LiH³⁺ at a bond length of 0.4: bounding the mean inverse distance from the nucleus of charge 3 from both sides by a moment bootstrap

An electron moves around two fixed nuclei on the z axis: A, of charge 3, at z = −0.2, and B, of charge 1, at z = 0.2. Its distances are a from A and b from B. E is the ground-state energy. In atomic units, without the constant Coulomb energy between A and B,
  H = −∇²/2 + V, with V = −3/a − 1/b.
Take it as known from a trial state that E ≤ −6.66863. The trial state's other means are not bounds, however. The task is to bound the mean inverse distance from the nucleus of charge 3 in the exact state, without a basis set.

The configurations are |a − b| ≤ 0.4 ≤ a + b. Let c = (a² + b² − 0.16)/(2ab), the cosine of the angle between the directions to A and B. The lowest state is unique and has no nodes, so it is a function of a and b. With Δ = ∇²,
  |∇a|² = 1, |∇b|² = 1, ∇a·∇b = c, Δa = 2/a, Δb = 2/b.
The quantity to bound is the mean of O = 1/a. In the trial state, which comes from a large variational calculation, this mean is about 3.242 (computed).

Let ψ be the lowest state, ⟨X⟩ the mean of X with weight |ψ|², and g = ∇ ln ψ. For any function f, ⟨f(H − E)⟩ = 0, which after integrating by parts reads
  ⟨f|g|²/2 + f(V − E) − Δf/4⟩ = 0.
For any vector field Y, integrating by parts gives
  ⟨Y·g + div Y/2⟩ = 0,
where div(h∇v) = ∇h·∇v + hΔv. Here Y and ∇f must stay bounded near the charges, have no jumps, and grow at most like a power, so that no boundary term is left. The bootstrap keeps a few of these identities, forgets that they come from a wave function, and allows any probability distribution of the configuration and of g that satisfies them. The bound is the most extreme mean of any allowed distribution. An identity that this distribution already satisfies can't improve it alone. One that it violates may not either, if other distributions tie with it. To prove a bound, add the identities with multipliers, so that f and Y become sums. Completing the square in g gives
  ⟨f(V − E) − Δf/4 + div Y/2 − |Y|²/(2f)⟩ ≤ 0, provided that f ≥ 0.
As f ≥ 0, this stays true with E raised to −6.66863. Call the function in these brackets U. Then if O + U ≥ C everywhere, ⟨O⟩ ≥ C, and if O − U ≤ C everywhere, ⟨O⟩ ≤ C. “Proved” means that this was verified rigorously for all configurations by Bernstein subdivision. Proved bounds are rounded outwards. Limits are for ε → 0⁺, and a vanishing probability can still add to a mean that is large there. The distributions are rounded, so they meet even the kept identities only to within about 3% of their terms.

Each round scans a list of 26 simple identities (27 for the upper bound) for single additions, taking each f with its matching Y. It also looks for groups, by adding all the identities up to some degree and, if they gain, dropping the least useful in turn. It sets aside additions that gain too little, are numerically doubtful, or would bring more than 6 new identities or 14 in all. Of the rest it keeps the one with the largest estimate of ln(old gap/new gap)/(n + 1), even if another has a better bound. Here n is the number of identities added, and the gap is to the trial state's mean of O. Any other additions shown are picked afterwards, and only if their bounds are worse and don't nearly tie. The tests on the distributions also come afterwards, and play no part in the choice.

First the lower bound. Start with (1), (2) and (3):
  (1) f = 1: ⟨|g|²⟩/2 − 3⟨1/a⟩ − ⟨1/b⟩ − E = 0.
  (2) Y = ∇a: ⟨∇a·g⟩ + ⟨1/a⟩ = 0.
  (3) Y = ∇b: ⟨∇b·g⟩ + ⟨1/b⟩ = 0.
With f = 0.6 and Y = 0.8∇a + 0.6∇b, ⟨O⟩ ≥ 2.36 is proved.
The allowed distribution with the smallest ⟨O⟩ is about this one (computed), which no wave function has:
  probability 1 at a = 0.5, b = 0.9 (on the axis, on the side of A), with g = −1.33∇a − ∇b
  probability 1.3ε at a = 0.4 + ε, b = ε (at B), with g = −1.33∇a − ∇b
  probability 0.37ε at a = ε, b = 0.4 + ε (at A), with g = −1.33∇a − ∇b

Round 1. Some of the candidate identities, tested on this distribution with E = −6.66863:
  (4) f = a: ⟨a|g|²⟩/2 − ⟨1/a⟩/2 − 3 − ⟨a/b⟩ − E⟨a⟩ = 0.
    Here the left side is 1.36 − 1.19 − 3.00 − 1.08 + 3.33 ≈ −0.58.
  (5) Y = a∇a: ⟨a∇a·g⟩ + 3/2 = 0.
    Here the left side is −1.17 + 1.50 ≈ 0.33.
  (6) f = a²: ⟨a²|g|²⟩/2 − 3/2 − ⟨a²/b⟩ − 3⟨a⟩ − E⟨a²⟩ = 0.
    Here the left side is 0.68 − 1.50 − 0.49 − 1.50 + 1.67 ≈ −1.14.
  (7) Y = a²∇a: ⟨a²∇a·g⟩ + 2⟨a⟩ = 0.
    Here the left side is −0.58 + 1.00 ≈ 0.42.
  (8) Y = a²∇b: ⟨a²∇b·g⟩ + ⟨a²/b⟩ + ⟨ac⟩ = 0.
    Here the left side is −0.583 + 0.486 + 0.500 ≈ 0.403.
  (9) Y = a∇b: ⟨a∇b·g⟩ + ⟨a/b⟩ + ⟨c⟩/2 = 0.
    Here the left side is −1.17 + 1.08 + 0.50 ≈ 0.41.
  (10) f = b²: ⟨b²|g|²⟩/2 − 3/2 − 3⟨b²/a⟩ − ⟨b⟩ − E⟨b²⟩ = 0.
    Here the left side is 2.20 − 1.50 − 5.04 − 0.90 + 5.40 ≈ 0.16.
  (11) Y = b²∇a: ⟨b²∇a·g⟩ + ⟨b²/a⟩ + ⟨bc⟩ = 0.
    Here the left side is −1.89 + 1.68 + 0.90 ≈ 0.69.
  (12) Y = b²∇b: ⟨b²∇b·g⟩ + 2⟨b⟩ = 0.
    Here the left side is −1.89 + 1.80 ≈ −0.09.
  (13) f = b: ⟨b|g|²⟩/2 − ⟨1/b⟩/2 − 1 − 3⟨b/a⟩ − E⟨b⟩ = 0.
    Here the left side is 2.44 − 1.21 − 1.00 − 5.84 + 6.00 ≈ 0.39.
  (14) Y = b∇a: ⟨b∇a·g⟩ + ⟨b/a⟩ + ⟨c⟩/2 = 0.
    Here the left side is −2.10 + 1.95 + 0.50 ≈ 0.35.
  (15) Y = b∇b: ⟨b∇b·g⟩ + 3/2 = 0.
    Here the left side is −2.10 + 1.50 ≈ −0.60.
Adding identities to those kept so far would give (computed):
  (6), (7) and (8): ⟨O⟩ ≥ 2.41
  (4), (5) and (9): ⟨O⟩ ≥ 2.90
  (10), (11) and (12): ⟨O⟩ ≥ 2.39
  (13), (14) and (15): ⟨O⟩ ≥ 2.65
Keep (4), (5) and (9). Leaving one of them out would give, for example (computed):
  (4) and (5) alone: ⟨O⟩ ≥ 2.44
  (4) and (9) alone: ⟨O⟩ ≥ 2.55
With f = 0.049 + 1.3a and Y = (3.3a − 0.06)∇a + (0.05 + 1.3a)∇b, ⟨O⟩ ≥ 2.89 is proved.
The allowed distribution with the smallest ⟨O⟩ is about this one (computed), which no wave function has:
  probability 0.68 at a = 0.536, b = 0.936 (on the axis, on the side of A), with g = −2.29∇a − ∇b
  probability 0.17 at a = 0.125, b = 0.275 (between A and B, on the side of A), with g = −1.67∇a − ∇b
  probability 0.15 at a = 0.534, b = 0.134 (on the axis, on the side of B), with g = −2.29∇a − ∇b
  probability 0.14ε at a = 0.4 + ε, b = ε (at B), with g = −2.21∇a − ∇b

Round 2. Some of the candidate identities, tested on this distribution with E = −6.66863:
  (14) as above.
    Here the left side is −2.19 + 1.60 + 0.33 ≈ −0.26.
  (15) as above.
    Here the left side is −2.13 + 1.50 ≈ −0.63.
Adding identities to those kept so far would give (computed):
  (14) and (15): ⟨O⟩ ≥ 3.00
  (14): ⟨O⟩ ≥ 2.92
  (15): ⟨O⟩ ≥ 2.95
Keep (14) and (15). With f = 0.786 + 1.05a and Y = (1.88 + 2a + 0.6b)∇a + (0.54 + 1.8a − 0.6b)∇b, ⟨O⟩ ≥ 2.99 is proved.
The allowed distribution with the smallest ⟨O⟩ is left out, because once rounded it would make an addition that gains look useless.

Round 3. Some of the candidate identities:
  (16) f = ab: ⟨ab|g|²⟩/2 − ⟨a/b⟩/2 − ⟨b/a⟩/2 − ⟨a⟩ − 3⟨b⟩ − ⟨c⟩/2 − E⟨ab⟩ = 0.
  (17) Y = ab∇a: ⟨ab∇a·g⟩ + 3⟨b⟩/2 + ⟨ac⟩/2 = 0.
  (18) Y = ab∇b: ⟨ab∇b·g⟩ + 3⟨a⟩/2 + ⟨bc⟩/2 = 0.
Adding identities to those kept so far would give (computed):
  (10), (11) and (12): ⟨O⟩ ≥ 3.036
  (6), (7) and (8): ⟨O⟩ ≥ 3.166
  (13): ⟨O⟩ ≥ 3.004
  (16), (17) and (18): ⟨O⟩ ≥ 3.142
Keep (6), (7) and (8). Leaving one of them out would give, for example (computed):
  (6) and (7) alone: no gain (meaning under about 1% of what is left to gain)
  (6) and (8) alone: ⟨O⟩ ≥ 3.143
With f = 0.2595 + 1.663a and Y = (0.69 + 5.4a − 0.2b − 2a²)∇a + (0.166 + 1.1a − 0.3b + 2a²)∇b, ⟨O⟩ ≥ 3.164 is proved.

Round 4. Adding identities to those kept so far would give (computed):
  (16), (17) and (18): ⟨O⟩ ≥ 3.224
  (17): no gain
  (18): ⟨O⟩ ≥ 3.170
Keep (16), (17) and (18). Leaving one of them out would give, for example (computed):
  (16) and (17) alone: ⟨O⟩ ≥ 3.205
  (16) and (18) alone: ⟨O⟩ ≥ 3.188
With f = 0.672 + 1.843a − 0.603a² + 0.61ab and Y = (1.894 + 4.27a + 0.415b − 3.2a² + 3.2ab)∇a + (0.386 + 2.24a − 0.14b + a² − ab)∇b, ⟨O⟩ ≥ 3.2236 is proved.

Now the upper bound. Start with (1), (2) and (3).
With f = 0.6 and Y = 2.8∇a + 0.6∇b, ⟨O⟩ ≤ 5.7 is proved.
The allowed distribution with the largest ⟨O⟩ is about this one (computed), which no wave function has:
  probability 1 at a = 0.5, b = 0.9 (on the axis, on the side of A), with g = −4.67∇a − ∇b
  probability 4.5ε at a = 0.4 + ε, b = ε (at B), with g = −4.67∇a − ∇b
  probability 3.6ε at a = ε, b = 0.4 + ε (at A), with g = −4.67∇a − ∇b

Round 1. Some of the candidate identities, tested on this distribution with E = −6.66863:
  (13) as above.
    Here the left side is 14.5 − 2.8 − 1.0 − 9.7 + 6.0 ≈ 7.0.
  (14) as above.
    Here the left side is −5.10 + 3.24 + 0.50 ≈ −1.36.
  (4) as above.
    Here the left side is 8.04 − 2.80 − 3.00 − 2.36 + 3.33 ≈ 3.21.
  (5) as above.
    Here the left side is −2.84 + 1.50 ≈ −1.34.
  (15) as above.
    Here the left side is −5.10 + 1.50 ≈ −3.60.
  (19) f = b³: ⟨b³|g|²⟩/2 − 3⟨b⟩ − 3⟨b³/a⟩ − ⟨b²⟩ − E⟨b³⟩ = 0.
    Here the left side is 11.7 − 2.7 − 5.1 − 0.8 + 4.9 ≈ 8.0.
  (20) Y = b³∇a: ⟨b³∇a·g⟩ + ⟨b³/a⟩ + 3⟨b²c⟩/2 = 0.
    Here the left side is −4.13 + 1.69 + 1.22 ≈ −1.22.
  (21) Y = b³∇b: ⟨b³∇b·g⟩ + 5⟨b²⟩/2 = 0.
    Here the left side is −4.13 + 2.03 ≈ −2.10.
  (6) as above.
    Here the left side is 4.02 − 1.50 − 1.00 − 1.50 + 1.67 ≈ 1.69.
  (7) as above.
    Here the left side is −1.42 + 1.00 ≈ −0.42.
  (8) as above.
    Here the left side is −1.42 + 1.00 + 0.50 ≈ 0.08.
  (10) as above.
    Here the left side is 13.0 − 1.5 − 6.6 − 0.9 + 5.4 ≈ 9.4.
  (11) as above.
    Here the left side is −4.59 + 2.20 + 0.90 ≈ −1.49.
  (12) as above.
    Here the left side is −4.59 + 1.80 ≈ −2.79.
Adding identities to those kept so far would give (computed):
  (4), (5), (13) and (14): ⟨O⟩ ≤ 3.74
  (13), (14) and (15): ⟨O⟩ ≤ 4.59
  (19), (20) and (21): ⟨O⟩ ≤ 5.25
  (6), (7) and (8): ⟨O⟩ ≤ 4.41
  (10), (11) and (12): ⟨O⟩ ≤ 4.79
Keep (4), (5), (13) and (14). Leaving one of them out would give, for example (computed):
  (4), (13) and (14) alone: ⟨O⟩ ≤ 4.50
  (5), (13) and (14) alone: ⟨O⟩ ≤ 4.27
With f = 0.87 − 1.2a + 1.2b and Y = (2.74 − 4.5a + 4.5b)∇a + 1.1∇b, ⟨O⟩ ≤ 3.75 is proved.

Round 2. Adding identities to those kept so far would give (computed):
  (10), (11) and (12): ⟨O⟩ ≤ 3.49
  (9): ⟨O⟩ ≤ 3.70
  (6), (7) and (8): ⟨O⟩ ≤ 3.51
  (15): ⟨O⟩ ≤ 3.65
Keep (10), (11) and (12). Leaving one of them out would give, for example (computed):
  (10) and (12) alone: ⟨O⟩ ≤ 3.53
With f = 2.058 − 1.97a + 0.55b + 0.7b² and Y = (5.4 − 7a + 4b + 1.5b²)∇a + (1.56 − 0.01b²)∇b, ⟨O⟩ ≤ 3.5 is proved.
The allowed distribution with the largest ⟨O⟩ is about this one (computed), which no wave function has:
  probability 0.738 at a = 0.238, b = 0.482 (on the side of A), with g = −2.98∇a − 0.77∇b
  probability 0.13 at a = 0.62, b = 0.78 (on the side of A), with g = −3.01∇a − 0.919∇b
  probability 0.089 at a = 1.37, b = 0.97 (on the axis, on the side of B), with g = −2∇a − 2.81∇b
  probability 0.043 at a = 0.35, b = 0.05 (between A and B, on the side of B), with g = −2.26∇a − 1.12∇b

Round 3. Some of the candidate identities, tested on this distribution with E = −6.66863:
  (15) as above.
    Here the left side is −1.64 + 1.50 ≈ −0.14.
  (9) as above.
    Here the left side is −1.28 + 0.89 + 0.29 ≈ −0.10.
Adding identities to those kept so far would give (computed):
  (15): ⟨O⟩ ≤ 3.334
  (9): ⟨O⟩ ≤ 3.458
Keep (15). With f = 2.847 − 1.87a + 0.19b + 0.4b² and Y = (7.28 − 6.6a + 4.7b − 0.8b²)∇a + (2.236 − 2.1b + 1.2b²)∇b, ⟨O⟩ ≤ 3.337 is proved.
The allowed distribution with the largest ⟨O⟩ is about this one (computed), which no wave function has:
  probability 0.587 at a = 0.25, b = 0.41 (on the side of A), with g = −2.94∇a − 0.62∇b
  probability 0.19 at a = 0.47, b = 0.87 (on the axis, on the side of A), with g = −3.14∇a − 0.54∇b
  probability 0.14 at a = 1.14, b = 0.85 (on the side of B), with g = −2.72∇a − 1.13∇b
  probability 0.066 at a = 0.45, b = 0.12 (on the side of B), with g = −2.39∇a − 0.984∇b
  probability 0.017 at a = 0.05, b = 0.45 (on the axis, on the side of A), with g = −3.05∇a − 0.53∇b

Round 4. Some of the candidate identities, tested on this distribution with E = −6.66863:
  (22) f = a³: ⟨a³|g|²⟩/2 − 3⟨a⟩ − ⟨a³/b⟩ − 3⟨a²⟩ − E⟨a³⟩ = 0.
    Here the left side is 1.72 − 1.28 − 0.34 − 0.82 + 1.62 ≈ 0.90.
  (23) Y = a³∇a: ⟨a³∇a·g⟩ + 5⟨a²⟩/2 = 0.
    Here the left side is −0.908 + 0.685 ≈ −0.223.
  (7) as above.
    Here the left side is −1.00 + 0.85 ≈ −0.15.
  (24) Y = a³∇b: ⟨a³∇b·g⟩ + ⟨a³/b⟩ + 3⟨a²c⟩/2 = 0.
    Here the left side is −0.878 + 0.339 + 0.355 ≈ −0.184.
  (9) as above.
    Here the left side is −1.24 + 0.90 + 0.29 ≈ −0.05.
  (17) as above.
    Here the left side is −1.00 + 0.81 + 0.15 ≈ −0.04.
Adding identities to those kept so far would give (computed):
  (7): ⟨O⟩ ≤ 3.329
  (22), (23) and (24): ⟨O⟩ ≤ 3.301
  (9): ⟨O⟩ ≤ 3.332
  (17): ⟨O⟩ ≤ 3.327
Keep (22), (23) and (24). Leaving one of them out would give, for example (computed):
  (22) and (23) alone: ⟨O⟩ ≤ 3.310
  (22) and (24) alone: ⟨O⟩ ≤ 3.323
With f = 2.0657 − 2.008a + 0.293b − 0.09b² + 0.24a³ and Y = (5.468 − 6.7a + 3.14b − 1.3b² + 1.3a³)∇a + (1.477 − 1.5b + 0.55b² − 0.5a³)∇b, ⟨O⟩ ≤ 3.303 is proved.

Together, 3.2236 ≤ ⟨O⟩ ≤ 3.303.